Infinite repulsion and resonating singlets on a graph of seven sites and 14 bonds

N electrons, at most one to a site, have the one-particle Hamiltonian T for each spin. Enclose the lowest eigenvalue E₀ for
  (a) T = (−4c₁†c₂ − c₁†c₃ − 2c₁†c₄ − c₁†c₅ − 2c₁†c₆ − 2c₂†c₃ − 4c₂†c₄ − 2c₂†c₅ − 4c₂†c₆ − 2c₃†c₄ − 2c₃†c₆ − 2c₃†c₇ − 2c₅†c₆ − c₆†c₇ + h.c.) − 2c₁†c₁ − 14c₂†c₂ − 7c₃†c₃ − 5c₄†c₄ − 8c₆†c₆ − c₇†c₇; N = 6
  (b) T = (−3c₁†c₂ − 2c₁†c₃ − c₁†c₄ − c₁†c₅ − 2c₁†c₆ − 2c₂†c₃ − c₂†c₄ − 2c₂†c₅ − 4c₂†c₆ − 2c₃†c₄ − c₃†c₆ − 2c₃†c₇ − 2c₅†c₆ − 2c₆†c₇ + h.c.) − c₁†c₁ − 8c₂†c₂ − 7c₃†c₃ − 8c₆†c₆ − 6c₇†c₇; N = 6
  (c) T = (−c₁†c₂ − 2c₁†c₃ + c₁†c₄ + 2c₁†c₅ − 2c₁†c₆ + 2c₂†c₃ − c₂†c₄ + c₂†c₅ − c₂†c₆ + 2c₃†c₄ + c₃†c₆ − 2c₃†c₇ + c₅†c₆ + 2c₆†c₇ + h.c.) − 7c₁†c₁ − c₂†c₂ − 8c₃†c₃ − 2c₆†c₆ − 5c₇†c₇; N = 6

Bounds are rounded outwards (lower ones down, upper ones up). Percentages come from the rounded numbers as printed.

(a) Let P remove double occupancy, so that the Hamiltonian is H = PTP, summed over spins. For b = Σ vᵢcᵢ, the positive operator bPb†, summed over spins, acts as 2Σ vᵢ²(1 − nᵢ) minus the cross terms of b†b (Brandt and Giesekus). With b = c₁ + 2c₂ + c₃ + 2c₄, c₁ + 2c₂ + c₅ + 2c₆, 2c₃ + c₆ + c₇, the vᵢ² add to (2, 8, 5, 4, 1, 5, 1), and
  H = Σ bPb† − 52 + 2n₁ + 2n₂ + 3n₃ + 3n₄ + 2n₅ + 2n₆ + n₇.
Filling the six sites with the smallest coefficients gives E₀ ≥ −52 + 12 = −40.

Apply every b† of both spins to the vacuum, and then P. Each Pb† annihilates the result, since Pb†P = Pb† and b†² = 0. Up to a common factor, each b†↑b†↓ places one singlet (i,j) = (c†ᵢ↑c†ⱼ↓ + c†ⱼ↑c†ᵢ↓)/√2 with amplitude vᵢvⱼ. Two coverings of the same sites form loops together, and overlap by (−½)^(N/2 − loops). Each row collects the coverings with the same empty sites:
empty sites | state | squared norm
1 | 16(2,4)(3,7)(5,6) + 4(2,5)(3,4)(6,7) | 256 + 16 + 32 = 304
2 | 8(1,4)(3,7)(5,6) + 2(1,5)(3,4)(6,7) | 64 + 4 + 8 = 76
3 | 4(1,4)(2,5)(6,7) + 4(1,5)(2,4)(6,7) | 16 + 16 − 16 = 16
4 | 8(1,2)(3,7)(5,6) + 2(1,3)(2,5)(6,7) + 2(1,5)(2,3)(6,7) | 64 + 4 + 4 + 8 + 8 − 4 = 84
5 | 16(1,4)(2,6)(3,7) + 16(1,6)(2,4)(3,7) + 4(1,2)(3,4)(6,7) | 256 + 256 + 16 − 256 + 32 + 32 = 336
6 | 8(1,4)(2,5)(3,7) + 8(1,5)(2,4)(3,7) | 64 + 64 − 64 = 64
7 | 8(1,4)(2,5)(3,6) + 8(1,5)(2,4)(3,6) | 64 + 64 − 64 = 64
The squares vanish on this state. Its energy is the rest of H with every nᵢ = 1, less the empty sites' coefficients averaged by these norms: ⟨H⟩ = −37 − (780·2 + 100·3 + 64)/944 = −9213/236 ≤ −39.0381.

Hence −40 ≤ E₀ ≤ −39.0381, a gap of 47% of the trial energy's depth below the best single configuration (at −37). Numerically (uncertified) E₀ ≈ −39.0808, so the lower bound has 96% of the slack.

(b) With b = c₁ + c₂ + 2c₃ + c₄, c₁ + 2c₂ + c₅ + 2c₆, c₃ + c₆ + 2c₇, the vᵢ² add to (2, 5, 5, 1, 1, 5, 4), and
  H = Σ bPb† − 46 + 3n₁ + 2n₂ + 3n₃ + 2n₄ + 2n₅ + 2n₆ + 2n₇.
Filling the six sites with the smallest coefficients gives E₀ ≥ −46 + 13 = −33.

The projected product has the parts
empty sites | state | squared norm
1 | 4(2,4)(3,7)(5,6) + 8(2,5)(3,4)(6,7) | 16 + 64 + 16 = 96
2 | 4(1,4)(3,7)(5,6) + 4(1,5)(3,4)(6,7) | 16 + 16 + 8 = 40
3 | 4(1,4)(2,5)(6,7) + 2(1,5)(2,4)(6,7) | 16 + 4 − 8 = 12
4 | 4(1,2)(3,7)(5,6) + 8(1,3)(2,5)(6,7) + 4(1,5)(2,3)(6,7) | 16 + 64 + 16 + 16 + 8 − 32 = 88
5 | 8(1,4)(2,6)(3,7) + 4(1,6)(2,4)(3,7) + 8(1,2)(3,4)(6,7) | 64 + 16 + 64 − 32 + 32 + 16 = 160
6 | 4(1,4)(2,5)(3,7) + 2(1,5)(2,4)(3,7) | 16 + 4 − 8 = 12
7 | 2(1,4)(2,5)(3,6) + (1,5)(2,4)(3,6) | 4 + 1 − 2 = 3
So ⟨H⟩ = −30 − (108·3 + 303·2)/411 = −4420/137 ≤ −32.2627.

Hence −33 ≤ E₀ ≤ −32.2627, a gap of 33% of the trial energy's depth below the best single configuration (at −30). Numerically E₀ ≈ −32.3629, so the lower bound has 86% of the slack.

(c) With b = c₁ − c₂ + 2c₃ − c₄, 2c₁ + c₂ − c₅ + c₆, c₃ − c₆ + 2c₇, the vᵢ² add to (5, 2, 5, 1, 1, 2, 4), and
  H = Σ bPb† − 40 + 3n₁ + 3n₂ + 2n₃ + 2n₄ + 2n₅ + 2n₆ + 3n₇.
Filling the six sites with the smallest coefficients gives E₀ ≥ −40 + 14 = −26.

The projected product has the parts
empty sites | state | squared norm
1 | −2(2,4)(3,7)(5,6) − 4(2,5)(3,4)(6,7) | 4 + 16 + 4 = 24
2 | 2(1,4)(3,7)(5,6) − 8(1,5)(3,4)(6,7) | 4 + 64 − 8 = 60
3 | −2(1,4)(2,5)(6,7) + 4(1,5)(2,4)(6,7) | 4 + 16 + 8 = 28
4 | 2(1,2)(3,7)(5,6) + 4(1,3)(2,5)(6,7) − 8(1,5)(2,3)(6,7) | 4 + 16 + 64 + 4 − 8 + 32 = 112
5 | −2(1,4)(2,6)(3,7) + 4(1,6)(2,4)(3,7) + 8(1,2)(3,4)(6,7) | 4 + 16 + 64 + 8 − 8 + 16 = 100
6 | 2(1,4)(2,5)(3,7) − 4(1,5)(2,4)(3,7) | 4 + 16 + 8 = 28
7 | −(1,4)(2,5)(3,6) + 2(1,5)(2,4)(3,6) | 1 + 4 + 2 = 7
So ⟨H⟩ = −23 − (91·3 + 268·2)/359 = −9066/359 ≤ −25.2534.

Hence −26 ≤ E₀ ≤ −25.2534, a gap of 33% of the trial energy's depth below the best single configuration (at −23). Numerically E₀ ≈ −25.3008, so the lower bound has 94% of the slack.